An expectation value from energy bounds for a quartic single well

(a) A particle on the line has H = −d²/dx² + V with V = x⁴/2 − x² + 4x (ħ²/2m = 1). E₀ is its lowest energy. Enclose ⟨x²⟩₀, the average in the eigenstate of energy E₀.
(b) As in (a), with V = 2x⁴ − x² + 4x.
(c) As in (a), with V = 4x⁴ − x² + 4x.

Bounds are rounded outwards (lower ones down, upper ones up). Gaps and percentages come from the rounded numbers as printed.

(a) If H + λO ≥ e, then E₀ + λ⟨O⟩₀ ≥ e. With an upper bound on E₀, each sign of λ bounds ⟨O⟩₀ from one side. Here O = x². Take ψ = φ = e^(−9(x + 4/3)²/8), so that ψ′/φ = −9x/4 − 3. Averaging over the normalized φ², x is Gaussian with mean −4/3 and variance 2/9, so ⟨x⟩ = −4/3, ⟨x²⟩ = 2 and ⟨x⁴⟩ = 460/81. Then
  kinetic = ⟨81x²/16 + 27x/2 + 9⟩ = 81/8 − 18 + 9 = 9/8
  potential = ⟨x⁴/2 − x² + 4x⟩ = 230/81 − 2 − 16/3 = −364/81
and E₀ ≤ 9/8 − 364/81 = −2183/648 < −3.368. That decimal is used below.

For real W(x), integrating ‖ψ′ + Wψ‖² by parts gives H = A†A + U, with A = d/dx + W and U = V + W′ − W². As A†A ≥ 0, H ≥ inf U, and a number lies under U if the difference can be written with no negative term.

With λ = 1/3, V becomes x⁴/2 − 2x²/3 + 4x. For W = −3x²/5 + 14x/25 + 177/100,
  W′ = 14/25 − 6x/5 and W² = 9x⁴/25 − 84x³/125 − 2263x²/1250 + 1239x/625 + 31329/10000
  U = 7x⁴/50 + 84x³/125 + 4289x²/3750 + 511x/625 − 25729/10000
  U + 279/100 = (7/50)(x² + 12x/5 + 7/6)² + (4/375)(x + 63/40)² + 19/225000 ≥ 0
so H + (1/3)O ≥ −279/100 = −2.79. Hence ⟨O⟩₀ ≥ (−279/100 + 3.368)/(1/3) = 867/500 > 1.73.

With λ = −1/3, V becomes x⁴/2 − 4x²/3 + 4x. For W = 3/2 − 7x²/10,
  W′ = −7x/5 and W² = 49x⁴/100 − 21x²/10 + 9/4
  U = x⁴/100 + 23x²/30 + 13x/5 − 9/4
  U + 22/5 = x⁴/100 + 23x²/30 + 13x/5 + 43/20 = (x + 5/3)²[(1/100)(x − 5/3)² + 11/18] + (19/90)(x + 4/3)² ≥ 0
so H − (1/3)O ≥ −22/5 = −4.4. Hence ⟨O⟩₀ ≤ (−22/5 + 3.368)/(−1/3) = 387/125 < 3.10.

So 1.73 ≤ ⟨x²⟩₀ ≤ 3.10, a gap of 106% of the observable's standard deviation (1.29). Numerically (uncertified) ⟨x²⟩₀ ≈ 2.040. On the same scale the lower bound misses it by 24%, and the upper by 82%.

(b) Take ψ = φ = e^(−3(x + 2/3)²/2), so that ψ′/φ = −3x − 2. Averaging over the normalized φ², x is Gaussian with mean −2/3 and variance 1/6, so ⟨x⟩ = −2/3, ⟨x²⟩ = 11/18 and ⟨x⁴⟩ = 235/324. Then
  kinetic = ⟨9x² + 12x + 4⟩ = 11/2 − 8 + 4 = 3/2
  potential = ⟨2x⁴ − x² + 4x⟩ = 235/162 − 11/18 − 8/3 = −148/81
and E₀ ≤ 3/2 − 148/81 = −53/162 < −0.327.

With λ = 4, V becomes 2x⁴ + 3x² + 4x. For W = −3x²/4 + 7x/4 + 3/4,
  W′ = 7/4 − 3x/2 and W² = 9x⁴/16 − 21x³/8 + 31x²/16 + 21x/8 + 9/16
  U = 23x⁴/16 + 21x³/8 + 17x²/16 − x/8 + 19/16
  U − 59/50 = 23x⁴/16 + 21x³/8 + 17x²/16 − x/8 + 3/400 = (23/16)(x² + 21x/23 − 1/20)² + (1/400)(x + 5/4)² + 99x²/18400 ≥ 0
so H + 4O ≥ 59/50 = 1.18. Hence ⟨O⟩₀ ≥ (59/50 + 53/162)/4 = 763/2025 > 0.376.

With λ = −3/2, V becomes 2x⁴ − 5x²/2 + 4x. For W = −13x²/10 + 3x/8 + 7/5,
  W′ = 3/8 − 13x/5 and W² = 169x⁴/100 − 39x³/40 − 5599x²/1600 + 21x/20 + 49/25
  U = 31x⁴/100 + 39x³/40 + 1599x²/1600 + 7x/20 − 317/200
  U + 813/500 = (x + 1/4)²[(31/100)(x + 41/31)² + 83/24800] + (121/4960)(x + 117/220)² ≥ 0
so H − (3/2)O ≥ −813/500 = −1.626. Hence ⟨O⟩₀ ≤ (−813/500 + 53/162)/(−3/2) = 52603/60750 < 0.866.

So 0.376 ≤ ⟨x²⟩₀ ≤ 0.866, a gap of 80% of the observable's standard deviation (0.615). Numerically (uncertified) ⟨x²⟩₀ ≈ 0.6387. On the same scale the lower bound misses it by 43%, and the upper by 37%.

(c) Take ψ = (1 + x/2)φ with φ = e^(−(x + 3/4)²), so that ψ′/φ = −x² − 11x/4 − 1. Averaging over the normalized φ², x is Gaussian with mean −3/4 and variance 1/4, so ⟨x⟩ = −3/4, ⟨x²⟩ = 13/16, ⟨x³⟩ = −63/64, ⟨x⁴⟩ = 345/256, ⟨x⁵⟩ = −2043/1024 and ⟨x⁶⟩ = 13029/4096. Then
  norm = ⟨x²/4 + x + 1⟩ = 13/64 − 3/4 + 1 = 29/64
  kinetic = ⟨x⁴ + 11x³/2 + 153x²/16 + 11x/2 + 1⟩ = 345/256 − 693/128 + 1989/256 − 33/8 + 1 = 37/64
  potential = ⟨x⁶ + 4x⁵ + 15x⁴/4 + 3x² + 4x⟩ = 13029/4096 − 2043/256 + 5175/1024 + 39/16 − 3 = −1263/4096
and E₀ ≤ (37/64 − 1263/4096)/(29/64) = 1105/1856 < 0.596. That decimal is used below.

With λ = 6, V becomes 4x⁴ + 5x² + 4x. For W = −4x²/5 + 12x/5 + 3/5,
  W′ = 12/5 − 8x/5 and W² = 16x⁴/25 − 96x³/25 + 24x²/5 + 72x/25 + 9/25
  U = 84x⁴/25 + 96x³/25 + x²/5 − 12x/25 + 51/25
  U − 23/12 = (84/25)(x² + 4x/7 − 1/6)² + (16/75)(x + 3/8)² + x²/105 ≥ 0
so H + 6O ≥ 23/12 > 1.916. Hence ⟨O⟩₀ ≥ (23/12 − 0.596)/6 = 1981/9000 > 0.220.

With λ = −2, V becomes 4x⁴ − 3x² + 4x. For W = 3/4 − 2x²,
  W′ = −4x and W² = 4x⁴ − 3x² + 9/16
  U = −9/16
so H − 2O ≥ −9/16 > −0.563. Hence ⟨O⟩₀ ≤ (−9/16 − 0.596)/(−2) = 2317/4000 < 0.580.

So 0.220 ≤ ⟨x²⟩₀ ≤ 0.580, a gap of 86% of the observable's standard deviation (0.420). Numerically (uncertified) ⟨x²⟩₀ ≈ 0.3791. On the same scale the lower bound misses it by 38%, and the upper by 48%.